Ground-state phase diagram of the hard-core lattice gas on the fcc lattice of corners and face centres

The infinite fcc lattice of corners and face centres consists of the integer points (x, y, z) with no odd coordinate (type A) or two (type B), with metric R² = x² + y² + z². Each site has an occupation n = 0 or 1, and H = Σ V nᵢnⱼ − Σ μ nᵢ, counting each pair once, with couplings labelled by symmetry class. No two particles may form a pair of class 1 or 1′.

class | R² | example | pairs per site
1 | 2 | (0,0,0) to (1,1,0), A–B | 3
1′ | 2 | (1,1,0) to (1,0,1), B–B | 3
2 | 4 | (−1,1,0) to (1,1,0), B–B, ends share 2 class-1 neighbours | 3/2
2′ | 4 | (0,0,0) to (2,0,0), A–A | 3/4

Bound the ground-state energy per site, E₀, for all real V₂, V₂′, μ_A and μ_B.

With spatial averages θ = ⟨n⟩ and P = ⟨nᵢnⱼ⟩, the energy per site is E = −(1/4)μ_A θ_A − (3/4)μ_B θ_B + (3/2)V₂P₂ + (3/4)V₂′P₂′. An inequality that holds in every state of a small cluster can be averaged over all the cluster's symmetry images. That makes it a linear constraint on these moments in any configuration, periodic or not. Below, a, b, c, … are the values on a cluster's sites, in order, and brackets give the classes of their pairs.

On the pair a (−1,1,0), b (1,1,0) [types BB; in class 2], L₁ = ⟨b(1−a)⟩ = θ_B − P₂ ≥ 0.
On (0,0,0), (2,0,0) [types AA; in class 2′], L₂ = ⟨b(1−a)⟩ = θ_A − P₂′ ≥ 0.
On the regular tetrahedron a (0,0,0), b (1,1,0), c (1,0,1), d (0,1,1) [types ABBB; all pairs excluded], only one particle fits, so L₃ = 1 − θ_A − 3θ_B ≥ 0.
On the regular octahedron a (1,0,−1), b (1,−1,0), c (0,0,0), d (2,0,0), e (1,1,0), f (1,0,1) [types BBAABB; ab, ac, ad, ae, bc, bd, bf, ce, cf, de, df, ef excluded; af, be in class 2; cd in 2′], the integer N = a+b+c+d+e+f has ⟨N⟩ = 2θ_A + 4θ_B and ⟨N²⟩ = 2θ_A + 4θ_B + 4P₂ + 2P₂′, so (N−1)(N−2) ≥ 0 gives L₄ = 1 − 2θ_A − 4θ_B + 2P₂ + P₂′ ≥ 0.
On a (0,0,0), b (2,0,0), c (1,1,0), d (1,0,1), e (0,1,1), f (2,1,1), g (1,2,1), k (1,1,2) [types AABBBBBB], add these lines, whose means follow the arrows:
  −2(a + b) → −4θ_A
  g + k − 2(c + d + e + f) → −6θ_B
  3ab → 3P₂′
  2ef − (ck + dg) → 0, in a further class 2″, with R² = 4
  2(af + be) − (ag + ak + bg + bk) → 0, in a further class 3, with R² = 6
Over 21 allowed states the least sum is −2, so L₅ = 2 − 4θ_A − 6θ_B + 3P₂′ ≥ 0.

These, with the obvious P₂ ≥ 0 and P₂′ ≥ 0, enclose a polytope with 7 vertices. As E is linear, its least value at a vertex bounds E₀ from below.

vertex | k with Lₖ = 0 | θ_A | θ_B | P₂ | P₂′ | E
I | 1, 2, 3, 4 | 1 | 0 | 0 | 1 | (3V₂′ − μ_A)/4
II | 1, 2, 3, 5 | 0 | 1/3 | 1/3 | 0 | (2V₂ − μ_B)/4
III | 1, 2 | 0 | 0 | 0 | 0 | 0
IV | 1, 3, 4, 5 | 1/2 | 1/6 | 1/6 | 1/3 | (2V₂ + 2V₂′ − μ_A − μ_B)/8
V | 1, 4, 5 | 1/2 | 0 | 0 | 0 | −μ_A/8
VI | 2, 3, 4, 5 | 0 | 1/3 | 1/6 | 0 | (V₂ − μ_B)/4
VII | 2, 4 | 0 | 1/4 | 0 | 0 | −3μ_B/16

Periodic structures realize these:
I: particles on type A and vacancies on type B.
II: particles only at (1,0,1), with periods (2,0,0), (0,2,0), (0,0,2) (4-site cell, space group P4/mmm).
III: the empty lattice.
IV: particles only where 2x + z ≡ 0 mod 4 (8-site cell, space group P4/mmm).
V: particles only at (0,0,0), with periods (2,2,0), (2,0,2), (0,2,2) (8-site cell, space group Fm-3m).
VI: particles only where 2x + z ≡ 1 mod 4 (8-site cell, space group P4₂/mmc).
VII: particles only at (3,3,0), (0,1,1), (2,1,1), (3,3,2), (1,0,3), (1,2,3), with periods (4,0,0), (0,4,0), (0,0,4) (32-site cell, space group Pm-3n).

As all 7 are realized, the bound is always exact. A realized vertex is a ground state wherever no adjacent vertex (in brackets) is lower, for example:
V: 6V₂′ ≥ μ_A (I), 4V₂ + μ_A ≥ 2μ_B (II), μ_A ≥ 0 (III), 2V₂ + 2V₂′ ≥ μ_B (IV), 2V₂ + μ_A ≥ 2μ_B (VI), 2μ_A ≥ 3μ_B (VII).
VI: 3V₂′ + μ_B ≥ V₂ + μ_A (I), V₂ ≥ 0 (II), 2V₂′ + μ_B ≥ μ_A (IV), 2μ_B ≥ 2V₂ + μ_A (V), μ_B ≥ 4V₂ (VII).
VII: 12V₂′ + 3μ_B ≥ 4μ_A (I), μ_B ≥ 0 (III), 3μ_B ≥ 2μ_A (V), 4V₂ ≥ μ_B (VI).

The last table starts from the box in which each moment has its own range, and admits the Lₖ by cluster size. It counts the region's vertices and those that a structure realizes. The searches whose results were kept took 0.1 s, with candidate clusters and inequalities already listed.

inequalities | vertices | realized | relative volume
none | 16 | 2 | 451
up to 2 sites | 9 | 2 | 113
up to 4 sites | 5 | 3 | 2.09
up to 6 sites | 7 | 6 | 1.04
up to 8 sites | 7 | 7 | 1.00